A moment hierarchy for spins 1 on a trivalent cage of 4 quadrilaterals, 4 pentagons and 4 hexagons

All 20 sites have spin s = 1. H = Σ J Sᵢ·Sⱼ over 30 bonds:
J = 1 on the path 1–2–…–20, 1–4, 1–20, 2–16, 3–8, 5–19, 6–12, 7–11, 9–15, 10–14, 13–18, 17–20
It has 3.5×10⁹ states and 8 site symmetries. Enclose its ground-state energy E₀.

Bounds are rounded outwards (lower ones down, upper ones up). Gaps and percentages come from the printed bounds.

Luttinger–Tisza. As a matrix, J + diag(μ) ⪰ 0 for μ = 2.02 on {1,10,11,20}, 2.79 on {2,4,7,9,12,14,17,19}, 2.98 on {3,6,15,18} and 2.81 on {5,8,13,16}. Then H + ½Σ μSᵢ² is a sum of squares, and E₀ ≥ −½Σ μ s(s+1) = −½(4×2.02×2 + 8×2.79×2 + 4×2.98×2 + 4×2.81×2) ≥ −53.560. With s² instead, unentangled states have ⟨H⟩ ≥ −26.780.

Or split H into solvable pieces and their symmetry images, and add up the minima. S(A) sums the spins on the sites A:
  0.5 S₁·S(2,4,20) ≥ −0.5×1×(3 + 1) = −2; likewise S₁₀·S(9,11,14), S₁₁·S(7,10,12) and S₂₀·S(1,17,19)
  0.5 S₂·S(1,3,16) ≥ −0.5×1×(3 + 1) = −2 [8 images]
  0.5 S₃·S(2,4,8) ≥ −0.5×1×(3 + 1) = −2; likewise S₆·S(5,7,12), S₁₅·S(9,14,16) and S₁₈·S(13,17,19)
  0.5 S₅·S(4,6,19) ≥ −0.5×1×(3 + 1) = −2; likewise S₈·S(3,7,9), S₁₃·S(12,14,18) and S₁₆·S(2,15,17)
Pairs in several pieces get their full J: 2×0.5 = 1 on 1–2, 1–20, 2–3, 2–16, 3–8 (and pairs equivalent by symmetry). So E₀ ≥ −4×2 − 8×2 − 4×2 − 4×2 = −40. Luttinger–Tisza's optimum would make 0.5 S₃·S(2,4,8) ≈ −2.97, below its minimum.

Singlets on 1–4, 2–16, 3–8, 5–6, 7–11, 9–15, 10–14, 12–13, 17–18, 19–20 give E₀ ≤ −10×2 = −20.

Matrix-product states of spin 0 keeping 10, 30, 100 and 300 multiplets (14 s) certify E₀ ≤ −33.908, −34.379, −34.440 and −34.442. From below, minimize ⟨H⟩ over moments that obey ⟨O†O⟩ ≥ 0 for O in a growing span of operators, and two commutator conditions that any ground state meets. Quadratics are Sᵢ·Sⱼ, Sᵢ×Sⱼ and the symmetric traceless tensors SᵢᵃSⱼᵇ (also with i = j). Gaps are relative to the best trial energy, −34.442:
  the identity and the 20 spins, which is Luttinger–Tisza with the best μ (33 moments, <0.1 s): E₀ ≥ −53.422, gap 55%
  + quadratics on the 30 bonds (312 moments, 0.2 s): E₀ ≥ −36.434, gap 5.8%
  + quadratics on 82 pairs within distance 2 (1257 moments, 2 s): E₀ ≥ −36.076, gap 4.7%
  + quadratics on all 190 pairs (2441 moments, 16 s): E₀ ≥ −35.632, gap 3.5%
  + ⟨[H, Sᵢ·Sⱼ×Sₖ]⟩ = 0 (2441 moments, 15 s): E₀ ≥ −35.590, gap 3.3%
  + ⟨[O†, [H, O]]⟩ ≥ 0 (2441 moments, 32 s): E₀ ≥ −35.425, gap 2.9%
So −1.7713 ≤ E₀/20 ≤ −1.7221. Entanglement gains at least −26.78 + 34.442 = 7.662, and the enclosure's width, 0.983, is 13% of that.

The quadratics gain 17.79 in reaching −35.632. That bound falls to −36.994 (8% of the gain lost) without Sᵢ·Sⱼ, falls to −42.979 (41% of the gain lost) without Sᵢ×Sⱼ and falls to −35.665 (under 1% of the gain lost) without the tensors.

Uncertified mean ⟨Sᵢ·Sⱼ⟩ in the last relaxation (trial state in brackets), for 62 of the 190 pairs:
  distance 1: −1.235 (−0.988) on 8 pairs like 1–2, −0.741 (−1.179) on 2 pairs like 1–20, −1.267 (−1.285) on 8 pairs like 2–3, −1.119 (−1.155) on 8 pairs like 2–16, −1.244 (−1.165) on 4 pairs like 3–8
  distance 2: 0.825 (0.697) on 4 pairs like 1–3, 0.459 (0.318) on 8 pairs like 1–5
  distance 3: −0.367 (−0.252) on 8 pairs like 1–6
  distance 4: 0.402 (0.292) on 8 pairs like 1–7
  distance 5: −0.199 (−0.094) on 4 pairs like 1–10
The pieces' gap of 16% arises as the trial state's unrounded correlations give 0.5 S₁·S(2,4,20) ≈ −1.58 against −2, 0.5 S₂·S(1,3,16) ≈ −1.71 against −2, 0.5 S₃·S(2,4,8) ≈ −1.87 against −2 and 0.5 S₅·S(4,6,19) ≈ −1.74 against −2.

With ⟨H⟩ at most the trial energy, quadratics and commutators certify that in any ground state ⟨Sᵢ·Sⱼ⟩, averaged over the 8 pairs like 1–2, is in [−1.462, −0.81], out of [−2, 1]. Likewise S(S+1) ≤ 7.1, so the total spin is at most 2.